Barta and Temple with polynomials for a linear-plus-quadratic potential in a disc

(a) A particle in the unit disc, with ψ = 0 on the boundary, has H = −∇² + V with V = 12r + 2r² (ħ²/2m = 1). E₀ is its lowest energy with angular momentum ℓ = 1. Enclose E₀.
(b) As in (a), with V = 12r + 4r².
(c) As in (a), with V = 12r + 20r².

Bounds are rounded outwards (lower ones down, upper ones up), the second level without V is rounded down, and energy variances are rounded up. Gaps and percentages come from the rounded numbers as printed.

(a) Writing ψ = re^(iθ)f(r) makes f a radial function in 4 dimensions, with ∇²f = f″ + 3f′/r and weight r³.

If f > 0 inside, Barta's inequality gives E₀ ≥ inf U, where U = Hf/f.

For f = (1 − r)(1 − 3r/5) = 1 − 8r/5 + 3r²/5, Hf = 24/(5r) − 24/5 + 12r − 86r²/5 + 4r³ + 6r⁴/5, and
  r(5 − 3r)(U − 121/6) = 24 − 605r/6 + 241r²/2 − 26r³ − 6r⁴ = (r − 1/2)²[(1 − r)(38 + 6r) + 335/12] + (289/12)(r − 19/34)² ≥ 0
so E₀ ≥ 121/6 > 20.166.

Without V the second level of this sector is j² > 49, with j the second zero of the Bessel function of order 1. As
  V = 12r + 2r² ≥ 0
H's second level is E₁ ≥ 49 = ρ. If E₁ ≥ ρ, then (H − E₀)(H − ρ) ≥ 0, so a state of mean energy η < ρ and variance σ² gives Temple's bounds η − σ²/(ρ − η) ≤ E₀ ≤ η.

For f = 1 − r − r²/2 + r³/2, (H − 22)f = 3/r − 18 + 53r/2 + r² − 19r³ + 5r⁴ + r⁵. Averaging over the normalized measure, ⟨rⁿ⟩ = 4/(n + 4). Then
  ‖f‖² = ⟨1 − 2r + 2r³ − 3r⁴/4 − r⁵/2 + r⁶/4⟩ = 1 − 8/5 + 8/7 − 3/8 − 2/9 + 1/10 = 23/504
  (f, (H − 22)f) = ⟨3/r − 21 + 43r − 15r² − 169r³/4 + 147r⁴/4 + 6r⁵ − 13r⁶ + 2r⁷ + r⁸/2⟩ = 4 − 21 + 172/5 − 10 − 169/7 + 147/8 + 8/3 − 26/5 + 8/11 + 1/6 = −67/9240
  ‖(H − 22)f‖² = ⟨9/r² − 108/r + 483 − 948r + 2209r²/4 + 767r³ − 1180r⁴ + 191r⁵ + 424r⁶ − 188r⁷ − 13r⁸ + 10r⁹ + r¹⁰⟩ = 18 − 144 + 483 − 3792/5 + 2209/6 + 3068/7 − 590 + 764/9 + 848/5 − 752/11 − 13/3 + 40/13 + 2/7 = 18643/90090
so η = 22 + (−67/9240)/(23/504) = 27629/1265 and σ² = (18643/90090)/(23/504) − (201/1265)² < 4.51. Thus E₀ ≥ 27629/1265 − 4.51/(49 − 27629/1265) > 21.675.

So 21.675 ≤ E₀ ≤ 21.842, a gap of 1.1% of the kinetic energy (14.8). Numerically (uncertified) E₀ ≈ 21.8149. On the same scale the lower bounds 20.166 and 21.675 miss it by 11% and 0.95%, and the upper by 0.18%.

(b) For f = (1 − r)(1 − 3r/5) = 1 − 8r/5 + 3r²/5, Hf = 24/(5r) − 24/5 + 12r − 76r²/5 + 4r³/5 + 12r⁴/5, and
  r(5 − 3r)(U − 103/5) = 24 − 103r + 609r²/5 − 16r³ − 12r⁴ = (r − 1/2)²[(1 − r)(40 + 12r) + 56] + 4r²/5 ≥ 0
so E₀ ≥ 103/5 = 20.6.

As
  V = 12r + 4r² ≥ 0
H's second level is E₁ ≥ 49 = ρ.

For f = 1 − r/2 − 3r²/2 + r³, (H − 22)f = 3/(2r) − 10 + 8r + 31r² − 42r³ + 6r⁴ + 4r⁵. Averaging over the normalized measure, ⟨rⁿ⟩ = 4/(n + 4). Then
  ‖f‖² = ⟨1 − r − 11r²/4 + 7r³/2 + 5r⁴/4 − 3r⁵ + r⁶⟩ = 1 − 4/5 − 11/6 + 2 + 5/8 − 4/3 + 2/5 = 7/120
  (f, (H − 22)f) = ⟨3/(2r) − 43/4 + 43r/4 + 87r²/2 − 159r³/2 − 23r⁴/2 + 95r⁵ − 53r⁶ + 4r⁸⟩ = 2 − 43/4 + 43/5 + 29 − 318/7 − 23/4 + 380/9 − 106/5 + 4/3 = 17/630
  ‖(H − 22)f‖² = ⟨9/(4r²) − 30/r + 124 − 67r − 682r² + 1354r³ + 181r⁴ − 2588r⁵ + 2200r⁶ − 256r⁷ − 300r⁸ + 48r⁹ + 16r¹⁰⟩ = 9/2 − 40 + 124 − 268/5 − 1364/3 + 5416/7 + 181/2 − 10352/9 + 880 − 1024/11 − 100 + 192/13 + 32/7 = 21403/45045
so η = 22 + (17/630)/(7/120) = 3302/147 and σ² = (21403/45045)/(7/120) − (68/147)² < 7.94. Thus E₀ ≥ 3302/147 − 7.94/(49 − 3302/147) > 22.163.

So 22.163 ≤ E₀ ≤ 22.463, a gap of 2.0% of the kinetic energy (14.9). Numerically (uncertified) E₀ ≈ 22.4284. On the same scale the lower bounds 20.600 and 22.163 miss it by 12% and 1.8%, and the upper by 0.23%.

(c) For f = (1 − r)(1 − 3r/5) = 1 − 8r/5 + 3r²/5, Hf = 24/(5r) − 24/5 + 12r + 4r²/5 − 124r³/5 + 12r⁴, and
  r(5 − 3r)(U − 118/5) = 24 − 118r + 654r²/5 + 64r³ − 60r⁴ = (r − 2/5)²[(1 − r)(44 + 60r) + 526/5] + 4(r − 3/20)² + 19/500 ≥ 0
so E₀ ≥ 118/5 = 23.6.

As
  V = 12r + 20r² ≥ 0
H's second level is E₁ ≥ 49 = ρ.

For f = 1 − 4r/3 + r³/3, (H − 27)f = 4/r − 27 + 43r + 4r² − 107r³/3 + 4r⁴ + 20r⁵/3. Averaging over the normalized measure, ⟨rⁿ⟩ = 4/(n + 4). Then
  ‖f‖² = ⟨1 − 8r/3 + 16r²/9 + 2r³/3 − 8r⁴/9 + r⁶/9⟩ = 1 − 32/15 + 32/27 + 8/21 − 4/9 + 2/45 = 31/945
  (f, (H − 27)f) = ⟨4/r − 97/3 + 79r − 52r² − 50r³ + 593r⁴/9 + 8r⁵/3 − 187r⁶/9 + 4r⁷/3 + 20r⁸/9⟩ = 16/3 − 97/3 + 316/5 − 104/3 − 200/7 + 593/18 + 32/27 − 374/45 + 16/33 + 20/27 = 25/4158
  ‖(H − 27)f‖² = ⟨16/r² − 216/r + 1073 − 2290r + 4043r²/3 + 2302r³ − 3214r⁴ − 904r⁵/3 + 16897r⁶/9 − 232r⁷ − 4136r⁸/9 + 160r⁹/3 + 400r¹⁰/9⟩ = 32 − 288 + 1073 − 1832 + 8086/9 + 9208/7 − 1607 − 3616/27 + 33794/45 − 928/11 − 4136/27 + 640/39 + 800/63 = 2426/5005
so η = 27 + (25/4158)/(31/945) = 18539/682 and σ² = (2426/5005)/(31/945) − (125/682)² < 14.8. Thus E₀ ≥ 18539/682 − 14.8/(49 − 18539/682) > 26.50.

So 26.50 ≤ E₀ ≤ 27.19, a gap of 4.5% of the kinetic energy (15.5). Numerically (uncertified) E₀ ≈ 27.079. On the same scale the lower bounds 23.60 and 26.50 miss it by 22% and 3.7%, and the upper by 0.72%.